Ground-state bootstrap of an anharmonic well in a magnetic field

A spinless particle of unit mass and charge moves in ℝ², with ħ = 1, in a uniform field B = 2 across the plane. H = ½(p − A)² + V, with A = ½B(−y, x) and
  V = −x² + 0.5x⁴ + y² + y⁴ + 0.5x²y².
Bound the ground energy E₀ on both sides.

Bounds, including those on V and trial energies, are rounded outwards (lower ones down, upper ones up). Widths, growth factors and percentages come from the printed numbers, and keep two significant digits.

Expanded,
  H = 0.5p_x² + 0.5p_y² − xp_y + yp_x + 0.5x⁴ + 0.5x²y² + y⁴ − 0.5x² + 1.5y².
Means are averaged over the symmetries (x, y) → (−x, −y); y → −y with complex conjugation. The equations of motion are
  i[H, x] = p_x + y
  i[H, y] = p_y − x
  i[H, p_x] = p_y − 2x³ − xy² + x
  i[H, p_y] = −p_x − x²y − 4y³ − 3y
and stationarity gives
  O = xy: ⟨xp_y⟩ + ⟨yp_x⟩ − ⟨x²⟩ + ⟨y²⟩ = 0
  O = xp_x: ⟨p_x²⟩ + ⟨xp_y⟩ + ⟨yp_x⟩ − 2⟨x⁴⟩ − ⟨x²y²⟩ + ⟨x²⟩ = 0
  O = yp_y: ⟨p_y²⟩ − ⟨xp_y⟩ − ⟨yp_x⟩ − ⟨x²y²⟩ − 4⟨y⁴⟩ − 3⟨y²⟩ = 0
No operator lowers the ground energy, so ⟨O†[H, O]⟩ ≥ 0:
  O = x − iy: −⟨xp_y⟩ + ⟨yp_x⟩ + ⟨x²⟩ + ⟨y²⟩ + 1 ≥ 0
  O = p_x + ip_y: −⟨p_x²⟩ − ⟨p_y²⟩ + 2⟨x³p_y⟩ − ⟨x²yp_x⟩ + ⟨xy²p_y⟩ − 4⟨y³p_x⟩ − ⟨xp_y⟩ − 3⟨yp_x⟩ + 3.5⟨x²⟩ + 6.5⟨y²⟩ + 1 ≥ 0
  O = p_x − ip_y: ⟨p_x²⟩ + ⟨p_y²⟩ − 2⟨x³p_y⟩ + ⟨x²yp_x⟩ − ⟨xy²p_y⟩ + 4⟨y³p_x⟩ + ⟨xp_y⟩ + 3⟨yp_x⟩ + 3.5⟨x²⟩ + 6.5⟨y²⟩ + 1 ≥ 0
  O = p_x − ix: −⟨p_x²⟩ + ⟨xp_y⟩ − ⟨yp_x⟩ − 2⟨x⁴⟩ − ⟨x²y²⟩ + 4⟨x²⟩ + 0.5⟨y²⟩ ≥ 0
  O = p_y − iy: −⟨p_y²⟩ + ⟨xp_y⟩ − ⟨yp_x⟩ − ⟨x²y²⟩ − 4⟨y⁴⟩ + 0.5⟨x²⟩ + 3⟨y²⟩ + 2 ≥ 0
Products of x and p are Weyl-ordered.

The lowest Landau level and V ≥ −0.501, which a sum of squares proves, give E₀ ≥ 0.499. With mixed moments, H equals 0.9 + Σ v†Gv, where the positive pivots of G's Gaussian elimination show that it is a sum of squares:
  v = (y², x², 1), G = [1, 0.25, −0.44; 0.25, 0.5, −0.5395; −0.44, −0.5395, 0.632], pivots ≈ 1.0, 0.44, 0.017
    v†Gv = 0.5x⁴ + 0.5x²y² + y⁴ − 1.079x² − 0.88y² + 0.632
  v = (p_y, ip_x, iy, x), G = [0.5, −0.325, −1.06, −0.5; −0.325, 0.5, 0.5, 0.472; −1.06, 0.5, 2.38, 0.963; −0.5, 0.472, 0.963, 0.579], pivots ≈ 0.50, 0.29, 0.0091, 0.0041
    v†Gv = 0.5p_x² + 0.5p_y² − xp_y + yp_x + 0.579x² + 2.38y² − 1.532
So E₀ ≥ 0.9.

By themselves, squares O†O with O above weight 2 add nothing, since their leading terms can't cancel. They count in the rows that impose both ⟨O†O⟩ ≥ 0 and ⟨O†[H, O]⟩ ≥ 0. The weights are 1 for x and y and 2 for each momentum. The table has the least and greatest ⟨H⟩ that the constraints allow, for all O up to a weight, from exactly checked semidefinite duals. The width between them is relative to E₀ − min V ≈ 1.86.

constraints | free moments | lower | upper | width | seconds
squares only | 9 | 0.92 | none | — | 0.02
both, weight 2 | 7 | 0.92 | 1.63 | 0.38 | 0.04
both, weight 3 | 15 | 1.344 | 1.456 | 0.060 | 0.07
both, weight 4 | 24 | 1.35615 | 1.3601 | 0.0021 | 0.1
both, weight 5 | 39 | 1.35625360 | 1.3562608 | 3.9×10⁻⁶ | 0.5
both, weight 6 | 55 | 1.35625438 | 1.35625441 | 1.6×10⁻⁸ | 2

A trial state with 46 oscillator states a mode gives E₀ ≤ 1.35625440. With constraints left out at weight 4, each bound's distance from the opposite end of the best interval, [1.35625438, 1.35625440], grows by the factor in brackets:

restriction | lower | upper
momenta appear in no product | 1.326 (×290) | 1.63 (×71)
no product of two momenta | 1.3551 (×11) | 1.371 (×3.8)
no O above weight 2 mixes variables | 1.3525 (×36) | 1.401 (×12)
⟨O†[H, O]⟩ ≥ 0 only to weight 3, stationarity kept | 1.344 (×120) | 1.456 (×26)
⟨O†O⟩ only to weight 3 | 1.3502 (×58) | 1.420 (×17)

With ⟨H⟩ at most the trial state's energy, the constraints bound other means, beside uncertified values.

mean of | certified at weight 4 | an optimum with squares only
L = xp_y − yp_x | [0.1636, 0.1659] | 0.52
x² + y² | [0.7186, 0.7207] | 1.17
x² − y² | [0.3357, 0.3378] | 0.78
(x² + y²)² | [0.9765, 0.9799] | 1.38

The trial states (x + iy)ᵐ exp(−(x² + y²)/4v) have energies
  m = 0: 0.25/v + v + 5v² ≤ 1.560 at v = 0.26
  m = 1: 0.5/v − 1 + 2v + 15v² ≤ 2.428 at v = 0.24
At B = 0, weight 4 and a trial state put the ground energy in [1.060139, 1.060240], so the diamagnetic shift is in [0.296014, 0.296116]. Keeping the zero-field state adds B²⟨x² + y²⟩/8 ≈ 0.3930, which is 33% above the shift's upper bound. In other fields, at weight 4:

B | E₀ | ⟨xp_y − yp_x⟩
1 | [1.1378, 1.1446] | [0.0727, 0.0811]
3 | [1.6795, 1.6826] | [0.262, 0.279]
4 | [2.0702, 2.0756] | [0.400, 0.438]